Consistent marginals for a spin-½ chain of period two with XXX, ZXX and ZZ terms

Each cell n ∈ ℤ has two spins ½, with Pauli matrices (Xₙ, Yₙ, Zₙ) and (X′ₙ, Y′ₙ, Z′ₙ), and

H = Σₙ [−XₙX′ₙXₙ₊₁ − ZₙX′ₙXₙ₊₁ − ZₙZ′ₙ].

Bound the ground-state energy per cell, e, by requiring a cluster's density matrix to look translation invariant.

Gaps and percentages come from the printed, rounded numbers.

On the consecutive sites 1, 1′, 2, 2′, 3, 3′ (written 1…3′), sharing each term equally among its copies gives

K = −(1/2) (X₁X′₁X₂ + X₂X′₂X₃ + Z₁X′₁X₂ + Z₂X′₂X₃) − (1/3) (Z₁Z′₁ + Z₂Z′₂ + Z₃Z′₃),

whose translates add up to H. The lowest of the 64 levels of K is −1.7509. The lowest is a root of 54λ⁴ − 144λ² + 52λ + 25. So e ≥ −1.7509 (bounds are verified and rounded outwards). Averaged over translations, the true state has the same reduced density matrix (marginal) on sites 1…2′ and on 2…3′, and minimizing ⟨K⟩ under that condition raises the bound to −1.5812. To see what matters, each row below requires one more operator to have the same mean on all its copies in the cluster. Each was picked for its gain and simplicity, from up to 13 tried at that step.

operator | copies' means in the previous optimal density matrix | e ≥ | part of the full gain so far
ZₙZ′ₙ | 0.89, 0.46, 0.52 | −1.6454 | 62%
XₙX′ₙXₙ₊₁ | 0.52, 0.73 | −1.5812 | 100%

The multipliers of these conditions add terms that cancel between translates. Rounded, they give the certificate

K′ = −X₁X′₁X₂ − 0.5 Z₁X′₁X₂ − 0.5 Z₂X′₂X₃ − Z₂Z′₂.

The cluster also holds site 3′, which this operator leaves free but the sectors count. The lowest of the 64 levels of K′ is −√10/2 ≈ −1.58114. So e ≥ −1.5812.

Matrix-product states of bond dimension χ give e ≤ −1.5755 (χ = 2) and −1.5771 (χ = 4 to 32). The best product state found has −1.2843, so the correlation energy is about 0.2928. The table's three lower bounds impose no condition, equal means for the terms of H, and equal marginals. The gap from the third to −1.5771 is given relative to the correlation energy.

best cluster tried of each length | states | no condition | terms of H | marginals | gap | time
1, 1′, 2 | 8 | −2.237 | −2.237 | −2.237 | 225% | 0.01 s
1…2′ | 16 | −1.903 | −1.733 | −1.733 | 53% | 0.01 s
1…3 | 32 | −1.899 | −1.5812 | −1.5812 | 1.4% | 0.02 s
1…3′ | 64 | −1.7509 | −1.5812 | −1.5812 | 1.4% | 0.03 s
1…4 | 128 | −1.793 | −1.5812 | −1.5812 | 1.4% | 0.2 s
1…4′ | 256 | −1.698 | −1.5812 | −1.5812 | 1.4% | 4 s

Hence −1.5812 ≤ e ≤ −1.5771. On sites 1…4′, operators outside H add nothing to the digits of −1.5812.

uncertified mean | optimum on 6 spins | on 8 | trial state
XₙX′ₙXₙ₊₁ | 0.632 | 0.632 | 0.637
ZₙX′ₙXₙ₊₁ | 0.316 | 0.316 | 0.303
ZₙZ′ₙ | 0.632 | 0.632 | 0.637

With coefficient g on O = ZₙZ′ₙ, equal marginals within sites 1…4 and freshly optimized trial states with χ ≤ 16 give:

g | e ≥ | e ≤ | product state | gap | ⟨O⟩ at the optimum | in the trial state
−0.25 | −1.2501 | −1.2417 | −1.2110 | 27% | 0.200 | 0.204
−0.5 | −1.3229 | −1.3159 | −1.2232 | 7.6% | 0.378 | 0.384
−1 | −1.5812 | −1.5771 | −1.2843 | 1.4% | 0.632 | 0.637
−1.5 | −1.9365 | −1.9343 | −1.5000 | 0.51% | 0.775 | 0.777
−2 | −2.3453 | −2.3439 | −2.0000 | 0.41% | 0.853 | 0.854